Ground state of 23 particles with the Yukawa repulsion exp(−r)/r on a hemisphere

23 identical classical particles lie on the part z ≥ 0 of the sphere ρ² + z² = 1 (ρ is the distance from the z axis). Each of the 253 pairs adds v = exp(−r)/r, with r the straight-line distance. Enclose the lowest energy E₀ over all configurations.

Bounds, including the cost of any other n, are rounded outwards (lower ones down, upper ones up). Gaps come from the printed bounds.

The tangent in r² at r = 1.45 gives v ≥ 0.35994 − 0.094256r² (rounded outwards). All points lie in a ball of squared radius 1, so Σ_pairs r² ≤ 529, and E₀ ≥ 41.2. A regular 23-gon at ρ = 1 has the distances 0.272, 0.54, 0.797, 1.039, 1.262, 1.462, 1.634, 1.776, 1.885, 1.958, 1.995. Unrounded, they give v = 2.80, 1.08, 0.566, 0.340, 0.224, 0.159, 0.119, 0.0954, 0.0806, 0.0721, 0.0681, so E₀ ≤ 128.9.

The best of 600 numerical descents (point group Cs), with its particles grouped by place on the meridian, and with distances and energies from the unrounded positions:
particles | ρ | z | azimuths φ (°) | nearest r | Σv within
3 | 0.37 to 0.38 | 0.92 to 0.93 | 69 188 311 | 0.6 to 0.62 | 2.4388
7 | 0.78 to 0.83 | 0.56 to 0.62 | 42 97 146 199 249 299 352 | 0.59 to 0.66 | 7.4032
13 | 1 | 0 | 0 27 56 83 111 138 166 194 222 249 277 305 332 | 0.47 to 0.48 | 28.4504
Pairs between rows add 10.5425 (1 with 2), 7.2951 (1 with 3), 26.5905 (2 with 3). The total, verified and rounded up, gives E₀ ≤ 82.721.

Let K(x, x′) = Σ_m K_m(s, s′) cos m(φ − φ′), s being the place on the meridian. If each K_m is a positive semidefinite form in a few functions of s, then Σ_ij K, with i = j included, is a sum of squares. Subtracting it and sharing the one-body terms among the pairs gives E₀ ≥ 253 min [v − 2K(x, x′) + W(x) + W(x′)] with W = −K(x, x)/22. With functions adapted to the trial configuration above, a semidefinite program picks K at sampled positions, and the minimum is then bounded rigorously on small cells that cover all positions. Its dual, the relaxed optimum, is a pair distribution that no configuration need have. The table gives its (uncertified) particle count and mean z in zones cut midway between the rows above. Gaps are relative to 23a|v′(a)| = 44.2, with a = 0.477 the median nearest distance.
functions for m = 0, 1, … | relaxed optimum | lower bound | gap | seconds
4 2 2 1 | 3.45 at 0.87, 2.03 at 0.7, 17.52 at ≈0 | 67.4 | 35% | 9.5
5 3 3 2 2 1 | 1.42 at 0.96, 6.29 at 0.69, 15.29 at ≈0 | 77.27 | 12% | 6.9
6 5 4 4 3 3 2 2 1 | 2.7 at 0.92, 6.81 at 0.61, 13.49 at ≈0 | 81.864 | 1.9% | 8.4
9 7 7 6 5 5 4 4 3 3 2 1 1 | 2.96 at 0.93, 7.31 at 0.58, 12.73 at ≈0 | 82.655 | 0.15% | 9.8
11 10 9 9 8 8 7 6 6 5 5 4 4 3 3 2 1 1 | 2.96 at 0.93, 7.29 at 0.58, 12.75 at ≈0 | 82.667 | 0.12% | 21

A harmonic costs nothing on a thin ring where its own sum vanishes. On the trial's largest row, the unrounded angles give Σ_ij cos m(φ − φ′) = 2×10⁻⁵, 4×10⁻⁵, 0.002, 0.005, 8×10⁻⁵, 0.01, 0.01, 0.0002, 0.02, 0.02, 0.001, 0.002, 168.73, 0.003 for m = 1 to 14. Of the best kernel's gap of 0.054 (with shares from unrounded values), 34% is the trial's Σ_ij K, led by m = 0 (20%) and m = 7 (4%). Passing from sampled positions to whole cells loses 41%, and the rest is pairs above the minimum.

The number n of particles with z > cos(13π/32) ≈ 0.29 is 10 in the trial and 10.25 in the best kernel's relaxed optimum. Once n is fixed, pairs with two, one or no particles there can have separate minima. For n = 10 a new kernel gives 45 × 0.315314 + 130 × 0.327911 + 78 × 0.331714 ≥ 82.691. One more kernel is made for n = 0 to 9 together and one for n = 11 to 23 together (101 s in all), and each n takes the best bound from any kernel, the earlier ones included:
n | E, at least
0 to 7 | 84.385
8 | 83.772
9 | 83.105
10 | 82.691
11 | 82.832
12 | 83.283
13 to 23 | 83.726
Every ground state thus has n = 10, and any other n costs at least 0.11 more. In all, 82.691 ≤ E₀ ≤ 82.721, a gap of 0.068% against the tangent's 94%.